BH⁴⁺ at a bond length of 0.14: a two-sided bound from Temple's inequality, with a James–Coolidge function

Electrons 1 and 2 move around two fixed nuclei on the z axis: A, of charge 5, at z = −0.07, and B, of charge 1, at z = 0.07. The boron nucleus is A, not B. Electron 1's distances from them are a₁ and b₁, electron 2's are a₂ and b₂, u is the distance between the electrons, and ∇ acts on the coordinates of both. E is the ground-state energy. In atomic units, without the constant Coulomb energy between A and B,
  H = −∇²/2 + V, with V = −5/a₁ − 5/a₂ − 1/b₁ − 1/b₂ + 1/u.
The task is to bound E from both sides, without a basis set. Proved bounds are rounded outwards at each step, starting from unrounded values, and the window comes from the printed bounds.

Use the prolate spheroidal coordinates λ₁ = (a₁ + b₁)/0.14 and μ₁ = (a₁ − b₁)/0.14, let p₁ = λ₁² − μ₁², and likewise for electron 2, so that V = 1/u − 600λ₁/(7p₁) − 600λ₂/(7p₂) + 400μ₁/(7p₁) + 400μ₂/(7p₂). The ground state is unique and positive, so it is a function of λ₁, μ₁, λ₂, μ₂ and u that is symmetric in 1 and 2. With Δ = ∇²,
  |∇λ₁|² = 10000(λ₁² − 1)/(49p₁), |∇μ₁|² = 10000(1 − μ₁²)/(49p₁), |∇u|² = 2, Δλ₁ = 20000λ₁/(49p₁), Δμ₁ = −20000μ₁/(49p₁), Δu = 4/u,
  ∇λ₁·∇u = (λ₁(p₁ − λ₂² − μ₂² + 10000u²/49) + 2λ₂μ₁μ₂)/(2up₁),
  ∇μ₁·∇u = −(μ₁(−p₁ − λ₂² − μ₂² + 10000u²/49) + 2λ₁λ₂μ₂)/(2up₁),
and likewise with 1 and 2 exchanged. The other products of gradients are 0.

Let E₁ be the next level among states of this form. On these states (H − E)(H − E₁) ≥ 0, as no level lies between. For a trial state with mean ⟨H⟩ < E₁ and variance σ² = ⟨H²⟩ − ⟨H⟩², that gives
  ⟨H⟩ − σ²/(E₁ − ⟨H⟩) ≤ E ≤ ⟨H⟩ (Temple's inequality).
E₁ may be replaced by a proved lower bound that is still above ⟨H⟩, but not by a variational estimate, which is too high. So first bound E₁ from below.

Leaving out the repulsion can only lower each level, and leaves sums of two orbital energies. The two orbitals have opposite angular momenta about the axis, and a larger angular momentum costs more. The lowest such state of this form is 1σ², and every other is at least as high as 1σ2σ or 1π².

To bound the orbital energies from below, let T = (k² − ∇²)/2 for one electron, and let −U be its attraction to the nuclei. By the Birman–Schwinger principle, it has as many levels below −k²/2 as kT⁻¹U has eigenvalues above k. For one nucleus of charge Z, that operator's eigenvalues are Z/n, and its eigenfunctions are the Sturmians of shell n, which are hydrogen-like orbitals that all have the exponent k. Keep the shells n ≤ N on each nucleus, and raise its other eigenvalues to Z/(N + 1). The result is the constant 6/(N + 1) plus an operator of finite rank, whose eigenvalues come from the Sturmians' overlaps, such as (1 + kR) exp(−kR) for two 1s Sturmians a distance R apart. Solving for k, separately for each parity in x and y, gives these lower bounds:
  orbital | N = 1 | N = 2 | N = 3
  1σ | −17.08 | −16.98 | −16.96
  2σ | −4.68 | −4.57 | −4.57
  1π | −4.51 | −4.48 | −4.48
Those for N = 3 were verified in interval arithmetic. They give −21.53 for 1σ2σ and −8.96 for 1π², which proves E₁ ≥ −21.53.

Now take ψ = P exp(−S), with P a polynomial and S = α(λ₁ + λ₂) + β(μ₁ + μ₂). Then
  Hψ = (WP + ∇S·∇P − ΔP/2) exp(−S), with W = V + ΔS/2 − |∇S|²/2.
If every term of P has a factor 1 + u/2 or u², the pole 1/u cancels. The variance is the mean square of Hψ/ψ − ⟨H⟩, the deviation of the local energy. The tables of regions show where that is large, but do not steer the search. Each round screens the unused terms in a fixed list of 46, with rough integrals and exponents. It shortlists the three that look best and, at random, up to three that look poorer, optimizes these more accurately, and keeps whichever gives the least σ². From round 4 on, it also keeps the runner-up, not counting near-ties, if that cuts σ² by a further 12% or so. For each state that is kept, P is optimized again after S is rounded. These rounds are only computed, and the last state is then treated rigorously.

Start with S = 0.4(λ₁ + λ₂) + 0.29(μ₁ + μ₂) and P = 1 + u/2.
Then ⟨H⟩ ≈ −30.45 and σ² ≈ 2.2. Temple's correction is about 2.2/8.9 ≈ 0.25.

Round 1. Of five regions, which may overlap, these have the largest shares of the variance:
  region | probability | share of σ² | mean deviation there
  u < 0.2 | 13% | 28% | −0.8
  an electron within 0.1 of a nucleus | 24% | 59% | within ±0.05
  μ₁μ₂ > 0.4 | 13% | 25% | −1.3
With the parameters that minimize σ² for each shortlisted term:
  term | its coefficient | ⟨H⟩ | σ²
  (1 + u/2)(λ₁μ₁² + λ₂μ₂²) | 0.0085 | −30.45 | 1.47
  u³(μ₁² + μ₂²) | 0.036 | −30.45 | 2.10
  u²(λ₁λ₂μ₁ + λ₁λ₂μ₂) | no gain (meaning under about 1%)
  (1 + u/2)(μ₁² + μ₂²) | 0.013 | −30.46 | 1.19
  (1 + u/2)(λ₁μ₂² + λ₂μ₁²) | 0.0023 | −30.46 | 1.43
  μ₁μ₂u³ | no gain
Keep (1 + u/2)(μ₁² + μ₂²). Rounded, S = 0.397(λ₁ + λ₂) + 0.283(μ₁ + μ₂) and P = (1 + u/2)(1 + 0.013(μ₁² + μ₂²)).
Then ⟨H⟩ ≈ −30.46 and σ² ≈ 1.2. Temple's correction is about 1.2/8.9 ≈ 0.13.

Round 2. Of five regions, which may overlap, these have the largest shares of the variance:
  region | probability | share of σ² | mean deviation there
  u < 0.2 | 12% | 29% | −1.1
  an electron within 0.1 of a nucleus | 24% | 32% | −0.1
  μ₁μ₂ > 0.4 | 13% | 20% | −0.9
With the parameters that minimize σ² for each shortlisted term:
  term | its coefficient | ⟨H⟩ | σ²
  u²(λ₁μ₂ + λ₂μ₁) | no gain
  u²(λ₁ + λ₂) | −0.014 | −30.464 | 0.875
  λ₁λ₂u² | −0.0013 | −30.461 | 1.13
  u³ | −0.20 | −30.465 | 0.852
  u² | −0.28 | −30.470 | 0.394
Keep u². Rounded, S = 0.392(λ₁ + λ₂) + 0.282(μ₁ + μ₂) and P = (1 + u/2)(1 + 0.014(μ₁² + μ₂²)) − 0.3u².
Then ⟨H⟩ ≈ −30.468 and σ² ≈ 0.40. Temple's correction is about 0.40/8.9 ≈ 0.045.

Round 3. Of five regions, which may overlap, these have the largest shares of the variance:
  region | probability | share of σ² | mean deviation there
  u < 0.2 | 13% | 20% | −0.2
  an electron within 0.1 of a nucleus | 25% | 39% | −0.1
  an electron over 0.5 from both nuclei | 14% | 31% | −0.7
With the parameters that minimize σ² for each shortlisted term:
  term | its coefficient | ⟨H⟩ | σ²
  (1 + u/2)(λ₁³ + λ₂³) | 0.000072 | −30.475 | 0.281
  u³ | 0.20 | −30.473 | 0.291
  u³(μ₁³ + μ₂³) | no gain
One more, within 2% of the best, is left out of the table.
Keep (1 + u/2)(λ₁³ + λ₂³). Rounded, S = 0.393(λ₁ + λ₂) + 0.282(μ₁ + μ₂) and P = (1 + u/2)(1 + 0.014(μ₁² + μ₂²) + 0.00007(λ₁³ + λ₂³)) − 0.3u².
Then ⟨H⟩ ≈ −30.476 and σ² ≈ 0.29. Temple's correction is about 0.29/8.9 ≈ 0.033.

Round 4. Of five regions, which may overlap, these have the largest shares of the variance:
  region | probability | share of σ² | mean deviation there
  u < 0.2 | 13% | 32% | −0.3
  an electron within 0.1 of a nucleus | 24% | 48% | −0.1
  μ₁μ₂ > 0.4 | 13% | 22% | −0.1
With the parameters that minimize σ² for each shortlisted term:
  term | its coefficient | ⟨H⟩ | σ²
  u⁴(μ₁ + μ₂) | no gain
  u²(λ₁ + λ₂) | 0.0061 | −30.475 | 0.265
  u³(μ₁³ + μ₂³) | no gain
  (1 + u/2)(λ₁μ₁² + λ₂μ₂²) | no gain
  u⁴ | 0.056 | −30.475 | 0.262
  u³ | 0.14 | −30.476 | 0.239
Keep u³. Rounded, S = 0.392(λ₁ + λ₂) + 0.281(μ₁ + μ₂) and P = (1 + u/2)(1 + 0.014(μ₁² + μ₂²) + 0.00005(λ₁³ + λ₂³)) − 0.42u² + 0.14u³.
Then ⟨H⟩ ≈ −30.476 and σ² ≈ 0.24. Temple's correction is about 0.24/8.9 ≈ 0.027.

Round 5. Of five regions, which may overlap, these have the largest shares of the variance:
  region | probability | share of σ² | mean deviation there
  u < 0.2 | 13% | 24% | within ±0.05
  an electron within 0.1 of a nucleus | 24% | 52% | −0.1
  μ₁μ₂ > 0.4 | 13% | 20% | within ±0.05
With the parameters that minimize σ² for each shortlisted term:
  term | its coefficient | ⟨H⟩ | σ²
  (1 + u/2)(λ₁²λ₂ + λ₁λ₂²) | −0.000050 | −30.477 | 0.199
  λ₁λ₂(1 + u/2) | −0.00078 | −30.477 | 0.203
  u²(λ₁μ₁² + λ₂μ₂²) | no gain
  (1 + u/2)(μ₁ + μ₂) | no gain
  u²(λ₁² + λ₂²) | −0.0014 | −30.477 | 0.206
  u²(μ₁ + μ₂) | no gain
Keep (1 + u/2)(λ₁²λ₂ + λ₁λ₂²). Rounded, S = 0.39(λ₁ + λ₂) + 0.282(μ₁ + μ₂) and P = (1 + u/2)(1 + 0.014(μ₁² + μ₂²) + 0.00006(λ₁³ + λ₂³) − 0.00005(λ₁²λ₂ + λ₁λ₂²)) − 0.46u² + 0.2u³.
Then ⟨H⟩ ≈ −30.477 and σ² ≈ 0.20. Temple's correction is about 0.20/8.9 ≈ 0.022.

Round 6. With the parameters that minimize σ² for each shortlisted term:
  term | its coefficient | ⟨H⟩ | σ²
  λ₁λ₂(1 + u/2) | no gain
  u⁴ | −0.16 | −30.477 | 0.180
  (1 + u/2)(λ₁μ₂² + λ₂μ₁²) | −0.00022 | −30.477 | 0.197
Two more, within 2% of the best, are left out of the table.
Keep u⁴. Rounded, S = 0.39(λ₁ + λ₂) + 0.282(μ₁ + μ₂) and P = (1 + u/2)(1 + 0.014(μ₁² + μ₂²) + 0.00006(λ₁³ + λ₂³) − 0.00005(λ₁²λ₂ + λ₁λ₂²)) − 0.55u² + 0.43u³ − 0.16u⁴.
Then ⟨H⟩ ≈ −30.477 and σ² ≈ 0.18. Temple's correction is about 0.18/8.9 ≈ 0.020.

Round 7. Of five regions, which may overlap, these have the largest shares of the variance:
  region | probability | share of σ² | mean deviation there
  u < 0.2 | 13% | 26% | 0.1
  an electron within 0.1 of a nucleus | 24% | 55% | −0.1
  μ₁μ₂ > 0.4 | 13% | 22% | 0.1
With the parameters that minimize σ² for each shortlisted term:
  term | its coefficient | ⟨H⟩ | σ²
  μ₁μ₂u² | no gain
  u²(λ₁ + λ₂) | 0.014 | −30.477 | 0.165
  (1 + u/2)(λ₁μ₁ + λ₂μ₂) | 0.0021 | −30.478 | 0.165
  u²(λ₁²μ₂ + λ₂²μ₁) | no gain
  λ₁λ₂u² | 0.0024 | −30.477 | 0.149
Keep λ₁λ₂u². Rounded, S = 0.389(λ₁ + λ₂) + 0.281(μ₁ + μ₂) and P = (1 + u/2)(1 + 0.015(μ₁² + μ₂²) + 0.00007(λ₁³ + λ₂³) − 0.0001(λ₁²λ₂ + λ₁λ₂²)) − 0.59u² + 0.5u³ − 0.25u⁴ + 0.002λ₁λ₂u².
Then ⟨H⟩ ≈ −30.477 and σ² ≈ 0.15. Temple's correction is about 0.15/8.9 ≈ 0.017.

Round 8. With the parameters that minimize σ² for each shortlisted term:
  term | its coefficient | ⟨H⟩ | σ²
  (1 + u/2)(λ₁μ₂ + λ₂μ₁) | −0.00038 | −30.477 | 0.147
  u³(λ₁ + λ₂) | −0.042 | −30.478 | 0.127
  (1 + u/2)(λ₁² + λ₂²) | 0.00096 | −30.478 | 0.133
One more, within 2% of the best, is left out of the table.
Keep u³(λ₁ + λ₂). Rounded, S = 0.389(λ₁ + λ₂) + 0.281(μ₁ + μ₂) and P = (1 + u/2)(1 + 0.015(μ₁² + μ₂²) + 0.0001(λ₁³ + λ₂³) − 0.00014(λ₁²λ₂ + λ₁λ₂²)) − 0.6u² + 0.54u³ + 0.15u⁴ + 0.006λ₁λ₂u² − 0.042u³(λ₁ + λ₂).
Then ⟨H⟩ ≈ −30.478 and σ² ≈ 0.13. Temple's correction is about 0.13/8.9 ≈ 0.015.

Round 9. Of five regions, which may overlap, these have the largest shares of the variance:
  region | probability | share of σ² | mean deviation there
  u < 0.2 | 13% | 28% | 0.1
  an electron within 0.1 of a nucleus | 24% | 58% | within ±0.05
  μ₁μ₂ > 0.4 | 13% | 20% | 0.13
With the parameters that minimize σ² for each shortlisted term:
  term | its coefficient | ⟨H⟩ | σ²
  (1 + u/2)(λ₁² + λ₂²) | 0.00060 | −30.478 | 0.119
  (1 + u/2)(λ₁ + λ₂) | 0.036 | −30.478 | 0.106
  u²(λ₁²μ₁ + λ₂²μ₂) | no gain
  (1 + u/2)(μ₁³ + μ₂³) | 0.0011 | −30.478 | 0.120
  (1 + u/2)(λ₁μ₁ + λ₂μ₂) | 0.0020 | −30.479 | 0.113
The table's best two together give σ² ≈ 0.0877.
Keep (1 + u/2)(λ₁ + λ₂) and (1 + u/2)(λ₁μ₁ + λ₂μ₂). Rounded, S = 0.424(λ₁ + λ₂) + 0.283(μ₁ + μ₂) and P = (1 + u/2)(1 + 0.018(μ₁² + μ₂²) + 0.00018(λ₁³ + λ₂³) − 0.00013(λ₁²λ₂ + λ₁λ₂²) + 0.042(λ₁ + λ₂) + 0.003(λ₁μ₁ + λ₂μ₂)) − 0.76u² + 0.67u³ + 0.37u⁴ + 0.009λ₁λ₂u² − 0.075u³(λ₁ + λ₂).
Then ⟨H⟩ ≈ −30.479 and σ² ≈ 0.089. Temple's correction is about 0.089/8.9 ≈ 0.010.

Round 10. With the parameters that minimize σ² for each shortlisted term:
  term | its coefficient | ⟨H⟩ | σ²
  (1 + u/2)(λ₁λ₂μ₁ + λ₁λ₂μ₂) | −0.00037 | −30.479 | 0.0792
  (1 + u/2)(μ₁³ + μ₂³) | 0.0017 | −30.479 | 0.0761
  λ₁λ₂(1 + u/2) | no gain
  u²(λ₁²μ₁ + λ₂²μ₂) | no gain
  u²(μ₁³ + μ₂³) | 0.0067 | −30.479 | 0.0834
  u³(μ₁² + μ₂²) | no gain
Keep (1 + u/2)(μ₁³ + μ₂³). Rounded, S = 0.425(λ₁ + λ₂) + 0.284(μ₁ + μ₂) and P = (1 + u/2)(1 + 0.019(μ₁² + μ₂²) + 0.0002(λ₁³ + λ₂³) − 0.00012(λ₁²λ₂ + λ₁λ₂²) + 0.043(λ₁ + λ₂) + 0.0036(λ₁μ₁ + λ₂μ₂) + 0.0015(μ₁³ + μ₂³)) − 0.77u² + 0.67u³ + 0.37u⁴ + 0.0093λ₁λ₂u² − 0.076u³(λ₁ + λ₂).
Then ⟨H⟩ ≈ −30.479 and σ² ≈ 0.079. Temple's correction is about 0.079/8.9 ≈ 0.0089.

Round 11. Of five regions, which may overlap, these have the largest shares of the variance:
  region | probability | share of σ² | mean deviation there
  u < 0.2 | 13% | 34% | 0.03
  an electron within 0.1 of a nucleus | 24% | 55% | −0.06
  μ₁μ₂ > 0.4 | 13% | 26% | 0.03
With the parameters that minimize σ² for each shortlisted term:
  term | its coefficient | ⟨H⟩ | σ²
  u²(μ₁² + μ₂²) | no gain
  u²(λ₁² + λ₂²) | −0.0021 | −30.479 | 0.0730
  (1 + u/2)(λ₁λ₂μ₁ + λ₁λ₂μ₂) | −0.00035 | −30.479 | 0.0684
  (1 + u/2)(λ₁μ₂ + λ₂μ₁) | −0.00054 | −30.479 | 0.0731
  u⁴(μ₁ + μ₂) | no gain
  (1 + u/2)(λ₁μ₁² + λ₂μ₂²) | no gain
Keep (1 + u/2)(λ₁λ₂μ₁ + λ₁λ₂μ₂). Rounded, S = 0.424(λ₁ + λ₂) + 0.284(μ₁ + μ₂) and P = (1 + u/2)(1 + 0.019(μ₁² + μ₂²) + 0.00018(λ₁³ + λ₂³) − 0.00014(λ₁²λ₂ + λ₁λ₂²) + 0.042(λ₁ + λ₂) + 0.005(λ₁μ₁ + λ₂μ₂) + 0.002(μ₁³ + μ₂³) − 0.0004(λ₁λ₂μ₁ + λ₁λ₂μ₂)) − 0.76u² + 0.67u³ + 0.37u⁴ + 0.0094λ₁λ₂u² − 0.075u³(λ₁ + λ₂).
Then ⟨H⟩ ≈ −30.479 and σ² ≈ 0.070. Temple's correction is about 0.070/8.9 ≈ 0.0079.
One more round still finds a gain, but only 11 rounds were planned, so stop here.

For the last state kept, Neumann's expansion of 1/u reduces the integrals to one dimension, where they were enclosed in interval arithmetic. One term of (Hψ)² has a factor 1/u², which that expansion can't treat. It is the square of a vector's component along the line between the electrons, and where they are close it was bounded by the whole vector's square, which adds a little to the variance. The result is ⟨H⟩ ≈ −30.479201 and σ² ≤ 0.0720. Temple's correction is at most 0.0720/8.94 ≤ 0.00806, which proves −30.48727 ≤ E ≤ −30.47920, a window of 0.0081.